Bose–Bose mixture on the body-centred cubic lattice at filling 1/2 + 1/2

Each site of the infinite body-centred cubic lattice holds any number of bosons a and b, with n = n_a + n_b. A site has 8 neighbours.
H = −Σ_⟨ij⟩ K_ij + Σ u_i, with K_ij = a_i†a_j + b_i†b_j + h.c. and u = 15n_a(n_a − 1) + 15n_b(n_b − 1) − 15n_a n_b.
Bound e, the lowest energy per site at mean density ⟨n_a⟩ = 1/2 and ⟨n_b⟩ = 1/2.

Bounds and percentage ranges are rounded outwards (lower ends down, upper ends up). Gaps and other percentages come from the printed numbers.

Anderson's bound writes H as a sum of overlapping cluster Hamiltonians h, each at least its lowest level. A chemical potential handles the density: replacing u by v = u + 10n shifts e by 10. Each h conserves N = Σ n, so small N can be diagonalized (levels at or near the minimum are rounded down, to certified floors). For the tail of large N, h is bounded by a sum of one-site floors, since ±K_ij ≤ n_i + n_j, and minimizing over the composition gives u ≥ (15/4)n² − 15n.
A bond has h = −K₁₂ + (1/8)(v₁ + v₂). On |a, b⟩, |ab, 0⟩ (symmetrized) it is [5/2, −2; −2, 5/8]. For N = 0…6 the lowest levels, with their (N_a, N_b), are 0, 0.25 (1, 0), −0.6464 (1, 1), −0.081 (2, 1), −0.529 (2, 2), 1.113 (3, 2), 1.777 (3, 3). For whole n the floor is 0.46875n² − 1.625n ≥ 2n − 7 on each end, so h ≥ 2N − 14, which is at least 0 from N = 7 on. So e ≥ −10 + 4 × (−0.6464) ≥ −12.586.

Trial states bound e from above. The best Gutzwiller product of one-site states that was found has probabilities P(0), P(1), … ≈ 0.373, 0.290, 0.304, 0.031, 0.002, <0.001, … with |⟨a⟩| = 0.59 and |⟨b⟩| = 0.59. From its unrounded amplitudes, on-site energy −4.2429 and hopping −5.486 give e ≤ −9.728. Products of clusters of 2 sites, holding 1/8 of the bonds, give −9.745.

In the table, a cluster's bonds first have equal weights within a class, each with its share of its ends. Then each u, n_a, n_b and bond gets its own weight. The chemical potential is optimized for every entry. Sectors up to the listed N are certified one by one, on symmetric states, which hold the lowest level by Perron–Frobenius. Gaps from the reweighted bounds to −9.745 are relative to T = 5.49, the size of the hopping energy in the cluster product.
clusters | sites | N ≤ | states in the largest sector | e ≥ (equal) | e ≥ (reweighted) | gap | seconds
bonds | 2 | 18 | 50 | −12.586 | −12.586 | 52% | 0.6
pairs of adjacent bonds | 3 | 11 | 300 | −11.438 | −11.387 | 30% | 1
4-rings | 4, 4 | 14 | 1900 | −11.114 | −11.114 | 25% | 7

For the 4-rings, leaving the weights of n, of u or of the bonds unoptimized gives −11.114, −11.114 or −11.114. With all weights free, also making equivalent sites agree on every P(n) up to n = 4 adds nothing visible. Thus −11.114 ≤ e ≤ −9.745, and the Gutzwiller bound is too high by 0.30% to 26% of T.

With the hopping scaled by s, using reweighted pairs of adjacent bonds:
s | e ≥ | Gutzwiller e ≤
1/4 | −7.769 | −7.499
1/2 | −8.603 | −7.611
3/4 | −9.869 | −8.474
5/4 | −13.046 | −11.181
3/2 | −14.793 | −12.753
2 | −18.435 | −16.117
As e is concave in s, the true hopping energy at s = 1 is at least (−18.435 + 9.745)/1 = −8.69 and at most (−9.745 + 7.769)/0.75 < −2.634.